Bound states of a waveguide junction with four leads

· · · ← A → · · ·
· · · · B · · · ·
· · · · C · · · ·
· · · · D E F · ·
← G H I J · K L M
· N · O · · · ↓ ·

The lettered columns are 1, 2, 3, 2, 2, 1, 2 and 1 wide, and the rows, from the top, 3, 2, 2, 1, 2 and 3 high. Each arrow continues its row or column to infinity. With hard walls, bound the eigenvalues λₙ of −∇² below the continuum.

Bounds are rounded outwards (lower ones down, upper ones up). Gaps and binding energies come from the printed numbers.

The leads are 2 and 3 wide, so the continuum's edge is π²/9 = 1.096623. Hersch's method gives each shared border its own number p, and adds p∫ψ² over that border to the energy on one side and −p∫ψ² on the other, which changes nothing in total. Each piece then separates into intervals with these Robin coefficients at their ends (∞ at walls), and λ₁ is at least the lowest piece's level. The table gives each interval's two coefficients and its ground state, with rounded constants and coordinates measured within the piece, and adds up the exact levels, each rounded down.

piece | x ends: ground state | y ends: ground state | level ≥
A | (0.31, 0.31): cos(0.530x − 0.53) | (1.21, ∞): sin(0.844(3−y)) | 0.280 + 0.712 = 0.992
B | (∞, ∞): sin(πx/2) | (1.21, −1.21): exp(1.21y) | 2.467 − 1.465 = 1.002
C | (∞, ∞): sin(πx/2) | (0.81, −1.21): cosh(1.21y + 0.81) | 2.467 − 1.474 = 0.993
D | (∞, 2.97): sin(1.36x) | (0.39, −0.81): cosh(0.921y + 0.45) | 1.840 − 0.849 = 0.991
E | (−2.97, 2.04): cosh(2.97(2−x) + 0.84) | (∞, ∞): sin(πy) | −8.821 + 9.869 = 1.048
F | (−2.04, ∞): sinh(1.96(1−x)) | (1.63, ∞): sin(2.21(1−y)) | −3.845 + 4.870 = 1.025
G | (1.21, −0.96): sinh(0.919x + 1.0) | (2.97, ∞): sin(1.36(2−y)) | −0.845 + 1.840 = 0.995
H | (0.96, −1.21): cosh(1.21x + 1.1) | (∞, ∞): sin(πy/2) | −1.470 + 2.467 = 0.997
I | (1.21, −0.24): sin(0.129x + 0.11) | (0.43, ∞): sin(0.990(2−y)) | 0.016 + 0.980 = 0.996
J | (0.24, ∞): sin(0.914(2−x)) | (∞, −0.39): sin(0.397y) | 0.835 + 0.157 = 0.992
K | (∞, 0.67): sin(1.91x) | (∞, −1.63): sinh(1.63y) | 3.642 − 2.641 = 1.001
L | (−0.67, 1.44): sinh(0.629(2−x) + 0.47) | (1.21, ∞): sin(1.18(2−y)) | −0.396 + 1.400 = 1.004
M | (−1.44, ∞): sinh(1.20(1−x)) | (∞, ∞): sin(πy/2) | −1.442 + 2.467 = 1.025
N | (∞, ∞): sin(πx) | (∞, −2.97): sinh(2.97y) | 9.869 − 8.821 = 1.048
O | (∞, ∞): sin(πx/3) | (∞, −0.43): sinh(0.320y) | 1.096 − 0.103 = 0.993

The leads at G and L, with p = −1.21, have π²/4 − 1.21² ≥ 1.003 and the leads at A, with p = −0.31, have π²/9 − 0.31² ≥ 1.000. So λ₁ ≥ 0.991.

Cutting off a lead 1.5 widths down with a Robin wall of coefficient κ leaves a tail that costs at least its threshold minus κ². So λₙ is at least the smaller of that and the cut region's n-th level, which finite elements bound by Lehmann–Goerisch. The same functions, with tails that decay at the rate κ, give upper bounds. Binding is the edge minus the upper bound.

n | widest lead's κ | lower | upper | binding/edge | gap/binding
1 | 0.2303 | 1.04349 | 1.04353 | 4.84% | 0.075%

Neumann cuts at the arrows' tails (Robin ones in narrower leads) leave level 2 at or above 1.309, so exactly one level lies below the edge. The maps give the trial probabilities in percent (uncertified).

n = 1, with 63% in the leads:
 ·  ·  · 36  ·  ·  ·  ·
 ·  ·  ·  1  ·  ·  ·  ·
 ·  ·  · <1  ·  ·  ·  ·
 ·  ·  · <1 <1 <1  ·  ·
<1 <1 <1 <1  · <1 <1 <1
<1  · <1  ·  ·  ·  ·  ·